Second-order perturbation theory made rigorous: a lower bound on the ¹D° energy of Co²¹⁺

In Co²¹⁺, N = 6 electrons move around a fixed nucleus of charge Z = 27. In atomic units their nonrelativistic Hamiltonian is H = Σ h_i + Σ 1/r_ij, with h = −½∇² − Z/r and the second sum over the 15 pairs. We bound E, the lowest energy with total spin S = 0, orbital angular momentum L = 2 and odd parity, in the continuum and not just in a basis set. H conserves those and the z components of S and L, so we fix them all. States and levels of H always mean those of this sector. Working is shown rounded, but the final bounds have been verified in interval arithmetic from the exact integrals. Bounds on E are rounded outwards, and the windows between them come from the printed numbers. Some other working uses unrounded values, so its last digits may not match, and a number printed as zero may only be small.

Shells and pairs
The levels of h are −Z²/2n², which is −364.5 for the K shell (1s) and −91.125 for the L shell (2s and 2p). Call everything orthogonal to them external, or X. There h ≥ −Z²/18 = −40.5. The lowest occupation of the shells is K²L⁴, with a one-electron energy of −(3/2)Z² = −1093.5. Its only ¹D° term comes from the configuration 1s² 2s 2p³. Call it Φ. Here are the hydrogenic pair states ψ, with the mean number of pairs that Φ has in each. The last column is the squared norm of the part of ψ/r₁₂ in which both electrons are external.
pair | number | ⟨r₁₂⟩ | ⟨1/r₁₂⟩ | both external
1s² ¹S | 1 | 0.08102 | 16.88 | 140
1s2s ¹S | 1/2 | 0.2285 | 6.259 | 26.5
1s2s ³S | 3/2 | 0.2319 | 5.074 | 0.720
1s2p ¹P° | 3/2 | 0.1892 | 7.016 | 13.8
1s2p ³P° | 9/2 | 0.1993 | 6.095 | 3.19
2s² ¹S | 0 | 0.3135 | 4.061 | –
2s2p ¹P° | 3/2 | 0.2491 | 5.168 | 9.35
2s2p ³P° | 3/2 | 0.3299 | 3.586 | 1.16
2p² ¹S | 0 | 0.2530 | 5.854 | –
2p² ³P | 3/2 | 0.2674 | 4.430 | 2.63
2p² ¹D | 3/2 | 0.2616 | 4.999 | 9.36
The pairs 2s² ¹S and 2p² ¹S have the same symmetry. The element between them is 0.06991 for r₁₂.

The upper bound
Summed over the pairs, the repulsion is 16.88 + (1/2)·6.259 + (3/2)·5.074 + (3/2)·7.016 + (9/2)·6.095 + (3/2)·5.168 + (3/2)·3.586 + (3/2)·4.430 + (3/2)·4.999 = 92.8, so the hydrogenic state has the energy −1000.7. With Z − q in place of Z in its orbitals, it has −(3/2)(Z² − q²) + 3.439(Z − q). That is least at q = 1.15, and gives E ≤ −1002.6. Hydrogenic orbitals with the separate charges 26.6 for 1s, 25.3 for 2s and 24.4 for 2p, made orthogonal in order of n, give E ≤ −1003.9.

Floors under the other states
Bazley's inequality says that 1/r₁₂ ≥ Π(Π r₁₂ Π)⁻¹Π for any projector Π on pair states. For each pair we may choose Π according to where the other electrons are, since that commutes with everything that acts on the pair. Take Π to project on the KK, KL or LL pair states, whichever makes the number of K electrons 2. The resulting Hamiltonian conserves the occupation of the shells. With two K electrons, each pair within the K and L shells keeps a repulsion of 1/⟨r₁₂⟩. The exception is 2s² ¹S with 2p² ¹S, whose 2 × 2 matrix has to be inverted. That gives them 3.399 and 4.211, with −0.9392 between them. All other pairs keep nothing.

In K²L³X, the K and L electrons must have spin 1/2. Of such terms, 1s² 2s² 2p with 1s² 2p³ ²P° keeps the least repulsion, 12.34 + 4.376 + 3·4.312 + (1/2)·5.286 + (3/2)·5.017 + 3.399 + (1/2)·4.014 + (3/2)·3.032 = 49.8 in 1s² 2s² 2p, likewise 54.5 in 1s² 2p³, and −0.8 between them. The lower eigenvalue of that matrix is 49.7. In the same way, each other occupation that occurs in the sector has a floor under its energy.
occupation | one-electron energy ≥ | lowest term | repulsion kept | floor
K²L³X | −1042.9 | 1s² 2s² 2p with 1s² 2p³ ²P° | 49.7 | −993.2
K²L²X² | −992.2 | 1s² 2s² with 1s² 2p² ¹S | 32.8 | −959.4
KL⁵ | −820.1 | – | 0 | −820.1
KL⁴X | −769.5 | – | 0 | −769.5
KL³X² | −718.9 | – | 0 | −718.9
L⁵X | −496.1 | – | 0 | −496.1
L⁴X² | −445.5 | – | 0 | −445.5
Of the remaining occupations that symmetry doesn't rule out, K²LX³ has the lowest floor, −920.6.
Φ itself keeps a repulsion of 73.4, for an energy of −1020.1. So far, then, E ≥ −1020.1.

Treating Φ exactly
We needn't give up any repulsion in Φ. Let μ = ⟨Φ|H|Φ⟩ = −1000.7, and let R = (H − μ)Φ be the residual. Divide the states orthogonal to Φ into parts, such that H is at least the operator that equals μ + g_c on part c, and let w_c be the squared norm of R in that part. For a state aΦ + Σ χ_c, completing the square in each χ_c gives
⟨H − μ + x⟩ ≥ x|a|² + Σ [2 Re(a⟨χ_c|R⟩) + (x + g_c)|χ_c|²] ≥ [x − Σ w_c/(x + g_c)]|a|².
So E ≥ μ − x whenever every x + g_c is positive and x ≥ Σ w_c/(x + g_c). This is the Feshbach–Schur, or Löwdin, bound. Each gap g_c is a floor less μ.

Since Φ is an eigenstate of Σ h_i, R is just the part of (Σ 1/r_ij)Φ that is orthogonal to Φ. Its weight in KL³X² is (1/2)·26.5 + (3/2)·0.720 + (3/2)·13.8 + (9/2)·3.19 = 49.4. Its weight in K²L³X can be estimated from the spherical mean Y(r) of the potential that an outer electron feels from the others. The external part of Y times its orbital has a squared norm of ⟨Y²⟩ less the part within K and L, which is 716.3 − 629.0 = 87.3 for 2s and 827.2 − 745.1 = 82.1 for 2p. That adds up to 334 over the outer electrons, and with exchange and the other moves it is 280. Its whole squared norm is the variance σ² = 593, and the lowest gap is g = 7.4. Temple's inequality would give x = σ²/g = 79.7. Our inequality with a single part needs x(x + 7.4) = 593, or x = 20.9. But not all of R lies at the lowest floor. With one part for each occupation, x = 14.3:
part | weight w | gap g | w/(x + g)
K²L³X | 280 | 7.4 | 12.9
K²L²X² | 33.8 | 41.2 | 0.6
KL⁵ | 19.2 | 180.5 | 0.1
KL⁴X | 66.6 | 231.2 | 0.3
KL³X² | 49.4 | 281.8 | 0.2
L⁵X | 4.56 | 504.5 | 0.0
L⁴X² | 140 | 555.2 | 0.2

Step 1
We can divide a part further by the hydrogenic shell n of its external electrons, counting the continuum as n = ∞. Beyond shell n, each has h ≥ −Z²/2(n + 1)². At each step we try separating the next shell wherever we can, as far as n = 4 for one external electron and n = 3 for two.

Fixing the angular momentum l of a lone external electron fixes the parity of the others and limits their L, which can rule out their lowest term. In each part of K²L³X that isn't yet divided by l, we try separating the l with the most weight among those that would raise the floor.

The Hamiltonian H′ behind the floors discards D = H − H′ ≥ 0, whose mean in Φ is Δ = 92.8 − 73.4 = 19.4. With P = |Φ⟩⟨Φ|, our bound amounts to dropping (1 − P)D(1 − P). If we drop (1 − τP)D(1 − τP) instead, R is multiplied by τ, and Φ loses (1 − τ)²Δ. Writing s = Σ w_c/(x + g_c), the condition becomes x ≥ (1 − τ)²Δ + τ²s, which at the best τ is x ≥ sΔ/(s + Δ).

Of the seven divisions that we try, we list the best two.
try | x falls by
separate n = 3 in K²L³X | 2.8
separate l = 1 in K²L³X | 0.5
use the discarded repulsion | 4.9
So we use the discarded repulsion. Then x = 9.4, with s = 18.1.

Step 2
Of the seven divisions that we try, we list the best three.
try | x falls by
separate n = 3 in K²L³X | 1.5
separate l = 1 in K²L³X | 0.3
separate n = 3 in K²L²X² | 0.0
So we separate n = 3 in K²L³X. Then x = 7.9, with:
part | weight w | gap g | w/(x + g)
K²L³X with n = 3 for X | 94.9 | 7.4 | 6.2
K²L³X with n ≥ 4 for X | 185 | 25.2 | 5.6

Step 3
The floors don't need any repulsion in Φ. So where Π would put a pair's electron back in the L shell to make K²L⁴, we can instead project on pairs with that electron in shell n = 3. The largest eigenvalue of r₁₂ is under 13.62/Z with a K partner and 16.81/Z with an L partner, so that shell's floor in K²L³X rises by 27(2/13.62 + 3/16.81) = 8.8. But Φ then keeps only its KK repulsion, so Δ grows to 80.5.

Of the eight divisions that we try, we list the best three.
try | x falls by
separate l = 1 in K²L³X with n = 3 for X | 0.2
separate n = 4 in K²L³X | 0.3
separate n = 3 in K²L²X² | 0.1
let the n = 3 electron of K²L³X feel the repulsion | −1.4
So we separate n = 4 in K²L³X. Then x = 7.6, with:
part | weight w | gap g | w/(x + g)
K²L³X with n = 4 for X | 26.7 | 25.2 | 0.8
K²L³X with n ≥ 5 for X | 158 | 33.4 | 3.9

Step 4
Of the eight divisions that we try, we list the best three.
try | x falls by
separate l = 1 in K²L³X with n = 3 for X | 0.2
separate l = 1 in K²L³X with n ≥ 5 for X | 0.0
separate n = 3 in K²L²X² | 0.1
let the n = 3 electron of K²L³X feel the repulsion | −1.2
We keep a try only if it lowers x by at least 0.2, before rounding. Here none does, so we stop.

The proof
Take x = 7.7. The lowest gap of any state is 7.4, so every x + g_c is positive, and Σ w_c/(x + g_c) = 94.903/15.139 + 26.745/32.857 + 158.15/41.059 + 33.757/48.946 + 19.203/188.23 + 66.627/238.86 + 49.361/289.48 + 4.5564/512.23 + 139.66/562.86 = 12.43. With Δ = 19.42, that makes sΔ/(s + Δ) = 7.58 ≤ x. So E ≥ μ − 7.7, with μ ≥ −1000.7.

Result
−1008.4 ≤ E ≤ −1003.9. The window of 4.5 is 4.8% of the hydrogenic state's repulsion, where Bazley's inequality alone left 16.2.